Rydberg blockade on a 16-site patch of the square lattice, at detuning Δ = 0.5

16 atoms sit on a square grid of spacing 1 (dots are empty):
  .  .  1  2  .
  .  .  3  4  5
  6  7  8  9 10
 11 12 13 14  .
  . 15 16  .  .
A radius of 1.6 blockades 41 pairs. No such pair may be doubly excited. In units of half the Rabi frequency, H = −Σ σˣᵢ − Δk on the allowed configurations, where k counts excited atoms and Δ = 0.5. Bound the lowest energy E₀.

Bounds, including those on Hψ/ψ, ⟨k⟩ and the cliques' levels, are rounded outwards (lower ones down, upper ones up). Widths come from the printed bounds.

Keeping the blockade only inside the cliques {1,2,3,4}, {5,10}, {6,7,11,12}, {8,9,13,14}, {15,16} enlarges the space, which can only lower the energy. Each clique is then a superatom whose drive grows as √size, with lowest level −(0.5 + √(0.25 + 4×4))/2 > −2.266 and −(0.5 + √(0.25 + 4×2))/2 > −1.687, so E₀ ≥ −3×2.266 − 2×1.687 = −10.172.

Off-diagonal elements are ≤ 0, so E₀ ≥ min Hψ/ψ for any ψ > 0 (Barta). The N(k) configurations with k excitations leave at most F(k) atoms free to be excited. Take ψ = 0.64ᵏ. Then Hψ/ψ (last column) is lowest for an excited set that leaves the most free:
k | N | such a set | its free atoms | F | −k/0.64 − 0.5k − 0.64F ≥
0 | 1 | {} | {1…16} | 16 | −10.24
1 | 16 | {1} | {5…16} | 12 | −9.75
2 | 79 | {1,5} | {6,7,8,11…16} | 9 | −9.89
3 | 140 | {1,5,6} | {8,13,14,15,16} | 5 | −9.39
4 | 83 | {1,5,6,8} | {15,16} | 2 | −9.53
5 | 12 | {1,5,6,8,15} | {} | 0 | −10.32
So this ψ gives E₀ ≥ −10.32. From above, ψ = 0.6ᵏ weights the rows by N×0.36ᵏ ≈ 1, 5.76, 10.2, 6.53, 1.39, 0.0726. The unrounded weights give ⟨k⟩ ≥ 2.071, so E₀ ≤ −(0.5 + 2/0.6)⟨k⟩ ≤ −7.93.

Now let ψ be any function of k. Barta gives E₀ ≥ −9.66 if every ratio r(k) = ψ(k+1)/ψ(k) has F(k)r(k) ≤ 9.66 − 0.5k − k/r(k−1). Rounding each down:
  r(0) = 9.66/16 → 0.603
  r(1) = (9.66 − 0.5 − 1/0.603)/12 → 0.625
  r(2) = (9.66 − 1 − 2/0.625)/9 → 0.606
  r(3) = (9.66 − 1.5 − 3/0.606)/5 → 0.641
  r(4) = (9.66 − 2 − 4/0.641)/2 → 0.709
and finally 9.66 − 2.5 − 5/0.709 ≈ 0.11 ≥ 0. This is a tridiagonal eigenproblem with squared off-diagonals (k+1)F(k) = 16, 24, 27, 20, 10. Rayleigh's upper bound replaces F(k) by its mean (k+1)N(k+1)/N(k), giving 16, 2²×79/16 ≈ 19.8, 3²×140/79 ≈ 15.9, 4²×83/140 ≈ 9.49, 5²×12/83 ≈ 3.61.

Or each excited atom brings its own factor:
atoms | neighbours | factor | true occupation ≈
1, 6 | 1: {2,3,4} | 0.65 | 0.33
2, 11 | 2: {1,3,4,5} | 0.65 | 0.13
5, 15 | 5: {2,4,9,10} | 0.75 | 0.22
10, 16 | 10: {4,5,9,14} | 0.75 | 0.23
14 | 14: {8,9,10,13,16} | 0.76 | 0.11
3, 7 | 3: {1,2,4,7,8,9} | 0.63 | 0.07
4, 12 | 4: {1,2,3,5,8,9,10} | 0.3 | 0.02
8 | 8: {3,4,7,9,12,13,14} | 0.73 | 0.23
9, 13 | 9: {3,4,5,8,10,13,14} | 0.32 | 0.04
Of the 331 configurations, none is worse than the first of these three:
  {2,8,10,11,16} excited, none free: −2.5 − 2/0.65 − 1/0.73 − 2/0.75 ≥ −9.614
  {2,6,8,10,16} excited, none free: −2.5 − 2/0.65 − 1/0.73 − 2/0.75 ≥ −9.614
  {2,6,8,10,15} excited, none free: −2.5 − 2/0.65 − 1/0.73 − 2/0.75 ≥ −9.614
So E₀ ≥ −9.614, against −10.32 with one factor.

Barta's and Rayleigh's bounds, each optimized separately, with parameters counted after symmetry and widths relative to the 5.7877 that driving provably gains below −2.5:
  ψ(k), from the two tridiagonal eigenvalues (5 parameters): [−9.6522, −7.9881], 29%
  a factor per excited atom (9 parameters): [−9.5965, −8.2356], 24%
  × a function of k (13 parameters): [−9.0755, −8.2512], 14%
  × a factor per free atom (21 parameters): [−8.4578, −8.2840], 3.0%
  × pair factors at distance 2 in the blockade graph (41 parameters): [−8.3649, −8.2858], 1.4%
  eigenvector (all 331 configurations): [−8.2878, −8.2877]

Elsewhere ψ(k) gives [−3.34, −3.11] at Δ = −4, [−8.44, −7.02] at Δ = 0, [−14.32, −12.24] at Δ = 2 and [−100.50, −100.18] at Δ = 20. For large Δ the ends approach −5Δ − 10/Δ and −5Δ − 3.61/Δ.